Two electrons on a ring with a lattice of four wells

Two electrons (ħ = m = 1) move in the continuum on a ring of circumference 8, with −4 ≤ x ≤ 4, in the potential v(x) = −0.5 cos(πx). They have the softened Coulomb repulsion w(r) = 1/√(r² + 1) along the chord r = (8/π)|sin(πΔx/8)|. E is the lowest singlet without flux. What does a flux Φ of half a quantum do?

Bounds, including those on w and one-electron levels, are rounded outwards (lower ones down, upper ones up). Tabulated gaps come from the printed numbers.

The lowest one-electron levels are:
Φ | orbital | free wavenumber | energy to first order in v | certified at least
0 | 1 | 0 | 0 + 0 | −0.026
0 | 2, 3 | ±(1/4)π | 0.308 + 0 ± 0 | 0.274, 0.274
½ | 1, 2 | ±(1/8)π | 0.077 + 0 ± 0 | 0.050, 0.050
Dropping w gives E ≥ −2 × 0.026 = −0.052, and w ≥ w(8/π) ≥ 0.365 raises that to 0.313.

A preliminary trial state gives E ≤ 0.47. Bazley's inequality w ≥ P[P(w + c)⁻¹P]⁻¹P − c holds for any projection P and shift c > 0. If P keeps the orbital products with energy under the cutoff 0.47 + c, all others stay at or above 0.47, and a finite matrix gives the bound. For the orbitals (1,1) alone, ⟨w⟩ ≈ 0.569 would become 1/0.8074 − 0.7 ≈ 0.539 at c = 0.7. The cutoff 1.17 keeps seven singlets and gives 0.464.

Rayleigh–Ritz gives upper bounds, and gaps are relative to w's effect, 0.517.
c | cutoff | states | lower | upper | gap | time
0.7 | 1.17 | 7 | 0.46472 | 0.46537 | 0.13% | 20 ms
3 | 3.47 | 21 | 0.465052 | 0.465090 | 0.0074% | 20 ms
10 | 10.47 | 55 | 0.4650684 | 0.4650694 | 0.00019% | 20 ms
So 0.4650684 ≤ E ≤ 0.4650694. Even without w, the enclosures of the orbital energies would leave a gap of 3.2×10⁻⁷.

The same method encloses the other states.
state | bound without w | main orbitals and weight | lower | upper | minus E
lowest triplet at Φ = 0 | 0.248 | degenerate | 0.6761931 | 0.6761944 | [0.2111237, 0.2111260]
lowest singlet at Φ = ½ | 0.100 | degenerate | 0.6154270 | 0.6154281 | [0.1503576, 0.1503597]
lowest triplet at Φ = ½ | 0.100 | degenerate | 0.5269070 | 0.5269084 | [0.0618376, 0.0618400]
The flux raises the ground state by between 0.0618376 and 0.0618400. The ground state is a singlet at Φ = 0 and a triplet at Φ = ½.

Other repulsions give:
w | ground state at Φ = 0 | at Φ = ½ | shift
0.1/√(r² + 1) | singlet [0.00578, 0.00579] | triplet [0.14363, 0.14364] | [0.13784, 0.13786]
0.25/√(r² + 1) | singlet [0.08785, 0.08786] | triplet [0.20815, 0.20816] | [0.12029, 0.12031]
0.5/√(r² + 1) | singlet [0.21912, 0.21913] | triplet [0.31508, 0.31509] | [0.09595, 0.09597]
1.5/√(r² + 1) | singlet [0.69548, 0.69549] | triplet [0.73637, 0.73638] | [0.04088, 0.04090]